Glauber dynamics of a lattice gas on the star lattice 3.12.12

Every site of the star lattice 3.12.12 (each site has 2 triangle bonds and 1 linking bond) has a particle (●) or none (○). A configuration's weight has a factor 3 per triangle bond with both ends occupied, 1/4 per linking bond with both ends occupied and 3/2 per particle. At rate 1 each site is redrawn given the rest. Bound the generator's least nonzero decay rate Δ, for all large periodic systems whose sides are multiples of 6 cells.

All bounds and ranges are rounded outwards (lower limits down, upper ones up). The percentage width comes from the printed bounds.

Dobrushin's bound. A one-site difference between two coupled copies heals at rate 1. It spreads to a neighbour no faster than its influence, the total variation by which it changes that neighbour's law. So Δ ≥ 1 − Σ influence. Throughout, outside neighbours are treated as independent, even if shared or adjacent, which only adds cases. A site's law, as one neighbour (the partner) changes, with one row for each value of its odds:
other neighbours | odds ●:○ without the partner | P(●) if the partner is ●, ○ | influence
triangle bond:
triangle ●, linking ● | 9:8 | 27/35, 9/17 | 144/595
triangle ●, linking ○ | 9:2 | 27/29, 9/11 | 36/319
triangle ○, linking ● | 3:8 | 9/17, 3/11 | 48/187
triangle ○, linking ○ | 3:2 | 9/11, 3/5 | 12/55
linking bond:
triangle ●● | 27:2 | 27/35, 27/29 | 162/1015
triangle ●○ | 9:2 | 9/17, 9/11 | 54/187
triangle ○○ | 3:2 | 3/11, 3/5 | 18/55
Here 1 − (2·48/187 + 1·18/55) gives Δ ≥ 149/935.

Pairs. Minus the generator is a sum H of projectors hₓ = 1 − (conditional average over site x), which commute unless adjacent, so H² ≥ H + Σ{h,h′} over bonds. Also {h,h′} ≥ −c(h + h′), with c the two sites' maximal correlation given the rest. The largest distinct values:
bond | their odds without each other | joint weights | c²
triangle | 3:8, 3:8 | [[27,24], [24,64]] | 1152²/(51·88·51·88) = 2304/34969
linking | 3:2, 3:2 | [[9,24], [24,16]] | 432²/(33·40·33·40) = 324/3025
So the largest c on each bond equals the largest influence, and this gains nothing on Dobrushin.

The coefficient of h may depend on the other sites, which h leaves alone. An exact check shows {h,h′} + ah + a′h′ ≥ 0 with these a, listed by the site's odds without its partner, for partner ●, ○:
linking bond: 27:2 → 0.15, 0.29; 9:2 → 0.25, 0.44; 3:2 → 0.23, 0.4
triangle bond: 9:8 → 0.29, 0.18; 9:2 → 0.22, 0.05; 3:8 → 0.31, 0.26; 3:2 → 0.25, 0.17
Over its bonds, a site's a add up to 0.15 + 2·0.29 = 0.73 amid triangle ●●, linking ●; 0.29 + 2·0.22 = 0.73 amid triangle ●●, linking ○; 0.25 + 0.18 + 0.31 = 0.74 amid triangle ●○, linking ●; 0.44 + 0.05 + 0.25 = 0.74 amid triangle ●○, linking ○; 0.23 + 2·0.26 = 0.75 amid triangle ○○, linking ●; 0.4 + 2·0.17 = 0.74 amid triangle ○○, linking ○. The largest possible sum is 0.75, so Δ ≥ 0.25.

Clusters. A semidefinite program shares the products in H² among the bonds and the connected sets of k sites, so that each set's Σb{h,h′} + Σah is ≥ 0 for every boundary. Then Δ ≥ 1 − Σa, summed over the sets that contain a site.
k | shapes | boundary cases | Δ ≥ (each a constant) | Δ ≥ (each a depends on the neighbours) | unknowns in the latter | seconds
2 | 2 | 16 | 0.159 | 0.274 | 14 | 0.02
3 | 2 | 44 | 0.190 | 0.305 | 46 | 0.05
4 | 3 | 82 | 0.266 | 0.325 | 76 | 0.4
5 | 3 | 148 | 0.294 | 0.327 | 125 | 5
Without the positive products of non-neighbours, k = 5 gives 0.305.

Upper bound. Δ ≤ ⟨H²⟩/⟨H⟩ for any test function. Take Σεₓuₓ, with u = 1, 0 on ●, ○ and ε changing sign across linking bonds only. With dₓ = hₓuₓ, the ratio is 1 + 2Σ_bonds Re(ε*ε′)⟨dd′⟩/Σ_sites |ε|²⟨d²⟩. Each average lies between its extremes over all boundary conditions of a surrounding patch:
patch | ⟨d²⟩ | ⟨dd′⟩ triangle | ⟨dd′⟩ linking | Δ ≤
6 sites (0.01 s) | 0.128 to 0.19 | −0.0443 to −0.0231 | 0.0297 to 0.0426 | 0.601
10 sites (0.01 s) | 0.162 to 0.186 | −0.0424 to −0.0339 | 0.0336 to 0.0401 | 0.455
14 sites (0.02 s) | 0.169 to 0.181 | −0.0413 to −0.0361 | 0.0354 to 0.0398 | 0.406
20 sites (0.5 s) | 0.17 to 0.178 | −0.0398 to −0.0369 | 0.0374 to 0.0393 | 0.376
Per cell, the last is 1 + (−12·0.0369 − 6·0.0374)/(6·0.178). So 0.327 ≤ Δ ≤ 0.376, a width of 13% of the upper bound.